Onsager's bound for 90 ions in a quartic trap

90 classical point ions move in three dimensions, each of charge q = 1. A pair at distance r has the energy qq′/r, and the trap gives each particle ρ⁴/4 + 4ρ²/2, where ρ is its distance from the centre. Enclose the lowest energy E₀.

Bounds are rounded outwards (lower ones down, upper ones up). Gaps come from the printed bounds.

Onsager's idea is to smear each charge over a ball of radius a. By Newton's theorem that can only lower the repulsions, and it adds the self-energy 3q²/(5a). The result is a charged fluid, whose energy is convex in its density, so it can't lie below the fluid's equilibrium.

Averaging over the ball takes ρ² to ρ² + (3/5)a² and ρ⁴ to ρ⁴ + 2a²ρ² + (3/7)a⁴. With a = 0.48 (the best in a scan by steps of 0.01), a ball in the well W = ρ⁴/4 + 3.7696ρ²/2 thus has the true trap energy plus 0.26624. In equilibrium Gauss's law puts the charge y = ρ²W′ = ρ⁵ + 3.7696ρ³ within ρ, so the fluid runs from ρ = 0 to R = 2.19018, where y = 90. Its energy ∫ (y/ρ + W) dy is the rise of 0.694444ρ⁹ + 6.05829ρ⁷ + 12.7889ρ⁵ between them, which is 2914.38 with the unrounded edges and coefficients. Correcting 90 trap energies, and removing 90 self-energies of 1.2500, gives E₀ ≥ 2777.91. These other radii do worse:
a | coefficient of ρ²/2 | outer edge | self-energy | lower bound
0.18 | 3.9676 | 2.178 | 3.3333 | 2639.0
0.28 | 3.9216 | 2.181 | 2.1429 | 2734.8
0.38 | 3.8556 | 2.185 | 1.5789 | 2769.3
0.58 | 3.6636 | 2.197 | 1.0345 | 2771.6
0.68 | 3.5376 | 2.205 | 0.8824 | 2755.2
0.88 | 3.2256 | 2.225 | 0.6818 | 2700.2
In every row, the inner edge is 0.

The best of 300 numerical descents gives 2777.91 ≤ E₀ ≤ 2781.63. Its particles lie at these ρ:
fluid | crystal | 2a | median distance to the nearest particle
0.00–2.19 | 1 at 0.01, 17 at 1.11–1.13, 72 at 1.83–1.90 | 0.96 | 0.79

Overlapping balls account for 9.6% of the gap (uncertified, from unrounded values): 281 pairs within 0.96, the closest at 0.76. The rest is the smeared crystal's energy above the fluid's. Relative to the correlation energy, 165.5, by which the crystal undercuts the 2947.14 of a fluid in the true trap, the gap is 2.2%.